Building the Kantorovich potential of six electrons on 11 sites of a triangular lattice

A finite lattice model has six electrons, at most one per site. Along two unit vectors at 60°, the sites are A (1,0), B (2,0), C (3,0), D (0,1), E (1,1), F (2,1), G (0,2), H (1,2), J (2,2), K (1,3), L (2,3):

   A B C
  D E F
   G H J
      K L

The screened pair energy 120 exp(−r/5)/r is rounded to w = 98, 49, 40, 27, 22, 17, 16 at squared distances r² = 1, 3, 4, 7, 9, 12, 13. The mean occupations are ρ = A 0.6, B 0.6, C 0.5, D 0.4, E 0.5, F 0.8, G 0.6, H 0.4, J 0.5, K 0.3, L 0.8. A plan is a mixture of configurations (lists of occupied sites) with these means, and V is the least mean repulsion of any plan. No quantum state with these occupations has less.

The pair energies are
   B  C  D  E  F  G  H  J  K  L
A 98 40 98 98 49 49 40 27 22 16
B    98 49 98 98 40 49 40 27 22
C       27 49 98 27 40 49 27 27
D          98 40 98 49 27 27 17
E             98 98 98 49 40 27
F                49 98 98 49 40
G                   98 40 49 27
H                      98 98 49
J                         98 98
K                            98

Given any potential u on the sites, call a configuration's repulsion minus its sum of u its net energy. If c is the lowest of the 462 net energies, averaging gives V ≥ c + Σ u_i ρ_i. Start from the Hartree potential Σ_{j≠i} w_ij ρ_j, rounded: u = A 285, B 344, C 283, D 296, E 416, F 367, G 290, H 397, J 349, K 309, L 203. The lowest is BCDEJK, with c = 803 − 344 − 283 − 296 − 416 − 349 − 309 = −1194, so V ≥ −1194 + 1901.3 = 707.3.

If every lowest configuration has at most k electrons in a set S, but ρ(S) > k, raising u on S by δ gains δ(ρ(S) − k), until a fuller configuration ties. Each step scans many sets for an S with a large gain. It lists the configurations that are lowest, then one that ties with them soonest and its present net energy.
1. S = ABFL has ρ = 2.8 but gets 1 from BCDEJK. ABDFHL has 4 there, at 812 − 285 − 344 − 296 − 367 − 397 − 203 = −1080, so δ = 114/3 = 38. Now u = (323, 382, 283, 296, 416, 405, 290, 397, 349, 309, 241), c = −1232, V ≥ 775.7.
2. S = CEFGJL has ρ = 3.7 but gets at most 3 from ABDFHL, BCDEJK. ACEGJK has 4 there, at 762 − 323 − 283 − 416 − 290 − 349 − 309 = −1208, so δ = 24. Now u = (323, 382, 307, 296, 440, 429, 314, 397, 373, 309, 265), c = −1304, V ≥ 792.5.
3. S = DFGH has ρ = 2.2 but gets 1 from ACEGJK, BCDEJK. ABFGJK has 2 there, at 833 − 323 − 382 − 429 − 314 − 373 − 309 = −1297, so δ = 7. Now u = (323, 382, 307, 303, 440, 436, 321, 404, 373, 309, 265), c = −1311, V ≥ 800.9.
4. S = BCEFGL has ρ = 3.8 but gets 3 from ABFGJK, ACEGJK, BCDEJK. ABFGHL has 4 there, at 822 − 323 − 382 − 436 − 321 − 404 − 265 = −1309, so δ = 2. Now u = (323, 384, 309, 303, 442, 438, 323, 404, 373, 309, 267), c = −1317, V ≥ 802.5.
5. S = DEFGHJ has ρ = 3.2 but gets 3 from ABFGHL, ABFGJK, ABFGJL, ACEGJK, ACFGHL, BCDEJK. BDEFJK has 4 there, at 936 − 384 − 303 − 442 − 438 − 373 − 309 = −1313, so δ = 4. Now u = (323, 384, 309, 307, 446, 442, 327, 408, 377, 309, 267), c = −1329, V ≥ 803.3.
6. S = BCDEFGHJL has ρ = 5.1 but gets at most 5 from ABFGHL, ABFGJK, ABFGJL, ACEGJK, ACFGHL, BCDEJK, BDEFJK. BCDEHL has 6 there, at 797 − 384 − 309 − 307 − 446 − 408 − 267 = −1324, so δ = 5. Now u = (323, 389, 314, 312, 451, 447, 332, 413, 382, 309, 272), c = −1354, V ≥ 803.8.
7. S = KL has ρ = 1.1 but gets 1 from ABFGHL, ABFGJL, ACFGHL, BCDEHL, BCDEJK, BDEFHL, BDEFJK, BDEFJL, CDEFHL. BDEFKL has 2 there, at 828 − 389 − 312 − 451 − 447 − 309 − 272 = −1352, so δ = 2. Now u = (323, 389, 314, 312, 451, 447, 332, 413, 382, 311, 274), c = −1356, V ≥ 804.
8. S = AE has ρ = 1.1 but gets 1 from ABFGHL, ABFGJL, ACFGHL, BCDEHL, BCDEJK, BDEFHL, BDEFJK, BDEFJL, BDEFKL, CDEFHL. ACEFHL has 2 there, at 867 − 323 − 314 − 451 − 447 − 413 − 274 = −1355, so δ = 1. Now u = (324, 389, 314, 312, 452, 447, 332, 413, 382, 311, 274), c = −1357, V ≥ 804.1.

The lowest configurations can now be mixed into ρ, and such a plan attains the bound:
probability | configuration | repulsion | sum of u
0.3 | ACFGHL | 747 | 2104
0.1 | ABFGHL | 822 | 2179
0.1 | ABFGJL | 791 | 2148
0.1 | ACEGJL | 721 | 2078
0.1 | BCDEJK | 803 | 2160
0.1 | BDEFJK | 936 | 2293
0.1 | BDEFJL | 899 | 2256
0.1 | BDEFKL | 828 | 2185
Hence V = 0.3·747 + 0.1·822 + 0.1·791 + 0.1·721 + 0.1·803 + 0.1·936 + 0.1·899 + 0.1·828 = 804.1, which is 146.12 below the mean field, Σ_{i<j} w_ij ρ_i ρ_j = 950.22. Relative to that 146.12, the gap was 66% initially, 7.9% after step 2, 1.1% after step 4, 0.21% after step 6 and 0.068% after step 7.